Slowest relaxation of a stirred mixture of 4 species

N particles react by
2A ⇌ A + B, k = 3 forward, 3 back
2A ⇌ 2B, k = 3 forward, 3 back
2A ⇌ B + C, k = 3 forward, 3 back
A + C ⇌ 2C, k = 2 forward, 2 back
A + D ⇌ B + D, k = 3 forward, 3 back
A + D ⇌ C + D, k = 2 forward, 2 back
at rates k·nn′/N, or k·n(n − 1)/N for like reactants. Bound the master equation's least nonzero decay rate Δ, over all compositions, as N → ∞.

All bounds are rounded outwards (lower ones down, upper ones up). The percentage width comes from the printed bounds.

Write dp/dt = −Hp/N. Detailed balance holds at A:B:C:D = 1:1:1:1, so H is similar to a sum of positive terms hᵢⱼ, one for each pair of particles. It conserves n(D). Two particles: H = [[18,−3,−6,−3], [−6,3,0,0], [−6,0,6,0], [−6,0,0,3]] on AA,AB,BB,BC; H = [[2,−4], [−2,4]] on AC,CC; H = [[5,−3,−2], [−3,3,0], [−2,0,2]] on AD,BD,CD; and H = 0 on any other pair. So a pair term has norm at most 22.117.

Upper bounds. The fractions obey a′ = −15a² + 3ab − 2ac − 5ad + 6b² + 6bc + 3bd + 2c² + 2cd, b′ = 12a² − 3ab + 3ad − 6b² − 3bc − 3bd, c′ = 3a² + 2ac + 2ad − 3bc − 2c² − 2cd, d′ = 0. Near an equilibrium, linear observables are eigenfunctions up to an error of order 1/√N, so each nonzero eigenvalue x of the linearized dynamics is at least Δ. Among the species present, its matrix is minus the Jacobian. For absent species it is instead minus the rate matrix of one such particle in that background, which counts as lost when a reaction leaves two of them. A search for equilibria with low x gave these examples. By composition A:B:C:D,
0:0:0:1 has [[5,−3,−2,0], [−3,3,0,0], [−2,0,2,0], [0,0,0,0]], x²(x² − 10x + 18) = 0, so Δ ≤ 5 − √7 ≤ 2.355.
1:1:1:0 has [[29,−21,−8,0], [−21,18,3,0], [−8,3,5,0], [0,0,0,0]]/3, x²(3x² − 52x + 81) = 0, so Δ ≤ (26 − √433)/3 ≤ 1.7305.
6:6:6:1 has [[179,−129,−50,0], [−129,111,18,0], [−50,18,32,0], [0,0,0,0]]/19, x²(361x² − 6118x + 9684) = 0, so Δ ≤ 1.768.
1:1:1:1 has [[34,−24,−10,0], [−24,21,3,0], [−10,3,7,0], [0,0,0,0]]/4, x²(8x² − 124x + 207) = 0, so Δ ≤ (31 − √547)/4 ≤ 1.903.
1:1:1:2 has [[39,−27,−12,0], [−27,24,3,0], [−12,3,9,0], [0,0,0,0]]/5, x²(25x² − 360x + 621) = 0, so Δ ≤ (36 − 15√3)/5 ≤ 2.004.

Lower bounds. H² sums products of pair terms that coincide (≥ 0), share one particle (T) or are disjoint (R ≥ 0). If T + tR ≥ κH for n particles and some fixed t, averaging over the n-subsets of N particles gives T + tR(n − 3)/(N − 3) ≥ κH(N − 2)/(n − 2). For large N the left side is at most H², so Δ ≥ κ/(n − 2). For n = 3, κ is the least generalized eigenvalue away from the zero mode. On the classes of connected states on which H acts:
AAA,AAB,AAC,ABB,ABC,ACC,BBB,BBC,BCC,CCC: H = [[54,−6,0,−6,−3,0,0,0,0,0], [−18,24,0,−6,0,0,−18,−6,0,0], [0,0,22,0,−3,−4,0,−6,−6,0], [−18,−6,0,12,0,0,0,0,0,0], [−18,0,−6,0,8,0,0,0,−4,0], [0,0,−4,0,0,8,0,0,0,−12], [0,−6,0,0,0,0,18,0,0,0], [0,−6,−6,0,0,0,0,12,0,0], [0,0,−6,0,−2,0,0,0,10,0], [0,0,0,0,0,−4,0,0,0,12]], T = [[1998,−306,18,−216,−123,0,108,36,12,0], [−918,414,36,−18,36,0,−324,−90,0,0], [54,36,170,0,−15,−96,0,−60,−54,48], [−648,−18,0,162,36,0,0,0,0,0], [−738,72,−30,72,78,24,0,0,−48,0], [0,0,−96,0,12,80,0,24,24,−168], [108,−108,0,0,0,0,216,0,0,0], [108,−90,−60,0,0,24,0,90,0,0], [36,0,−54,0,−24,24,0,0,66,0], [0,0,16,0,0,−56,0,0,0,120]], κ = −8.320
AAD,ABD,ACD,BBD,BCD,CCD: H = [[28,−6,−2,−6,−3,0], [−12,11,0,−6,−2,0], [−4,0,9,0,−3,−8], [−6,−3,0,12,0,0], [−6,−2,−3,0,8,0], [0,0,−4,0,0,8]], T = [[446,−123,−51,−60,−27,16], [−246,132,24,−54,−6,0], [−102,24,72,24,−15,−84], [−60,−27,12,90,0,0], [−54,−6,−15,0,42,12], [16,0,−42,0,6,56]], 61κ⁵ − 2324κ⁴ + 30418κ³ − 161996κ² + 268959κ + 168219 = 0, κ = −0.4762
ADD,BDD,CDD: H = [[10,−6,−4], [−6,6,0], [−4,0,4]], T = [[76,−48,−28], [−48,36,12], [−28,12,16]], κ² − 10κ + 18 = 0, κ = 5 − √7
That proves nothing.
For n = 4, t = 1, κ is the least generalized eigenvalue away from the zero mode. On the classes of connected states on which H acts:
the 15 states connected to AAAA: κ = −5.306
the 10 states connected to AAAD: κ = −0.3897
AADD,ABDD,ACDD,BBDD,BCDD,CCDD: H = [[38,−9,−4,−6,−3,0], [−18,19,0,−12,−4,0], [−8,0,16,0,−6,−12], [−6,−6,0,18,0,0], [−6,−4,−6,0,13,0], [0,0,−6,0,0,12]], T + R = [[1144,−354,−170,−84,−30,48], [−708,472,84,−276,−64,0], [−340,84,292,48,−102,−256], [−84,−138,24,288,12,0], [−60,−64,−102,24,160,48], [48,0,−128,0,24,160]], κ = 2.667
ADDD,BDDD,CDDD: H = [[15,−9,−6], [−9,9,0], [−6,0,6]], T + R = [[228,−144,−84], [−144,108,36], [−84,36,48]], κ² − 20κ + 72 = 0, κ = 10 − 2√7
That proves nothing.

Lower bounds on Δ as n grows. Knabe's version uses only the n-particle gap ε and the pair term's norm, and the other columns are κ/(n − 2):
n | largest matrix | gap ε of H ≥ | Knabe (ε − 22.117)/(n − 2) | t = 0 | t = 1 | t = 100 | seconds
3 | 10 | 2.453 | none | fails (≈ −8.3) | fails (≈ −8.3) | fails (≈ −8.3) | 0.03
4 | 15 | 4.555 | none | fails (≈ −4.2) | fails (≈ −2.7) | 0.852 | 0.03
5 | 21 | 6.389 | none | fails (≈ −2.2) | fails (≈ −0.59) | 1.62 | 0.03
7 | 36 | 9.919 | none | fails (≈ −0.39) | 0.666 | 1.682 | 0.09
10 | 66 | 15.14 | none | 0.618 | 1.14 | 1.703 | 0.2
15 | 136 | 23.81 | 0.130 | 1.17 | 1.39 | 1.715 | 0.4
25 | 351 | 41.13 | 0.826 | 1.46 | 1.54 | 1.7221 | 3

So 1.7221 ≤ Δ ≤ 1.7305, a width of 0.49% of the upper bound. A worst state (uncertified) at n = 25, t = 100 has mean composition 32:33:35:≈0%, against 33:33:33:0% (100% in all before rounding) for the best equilibrium above.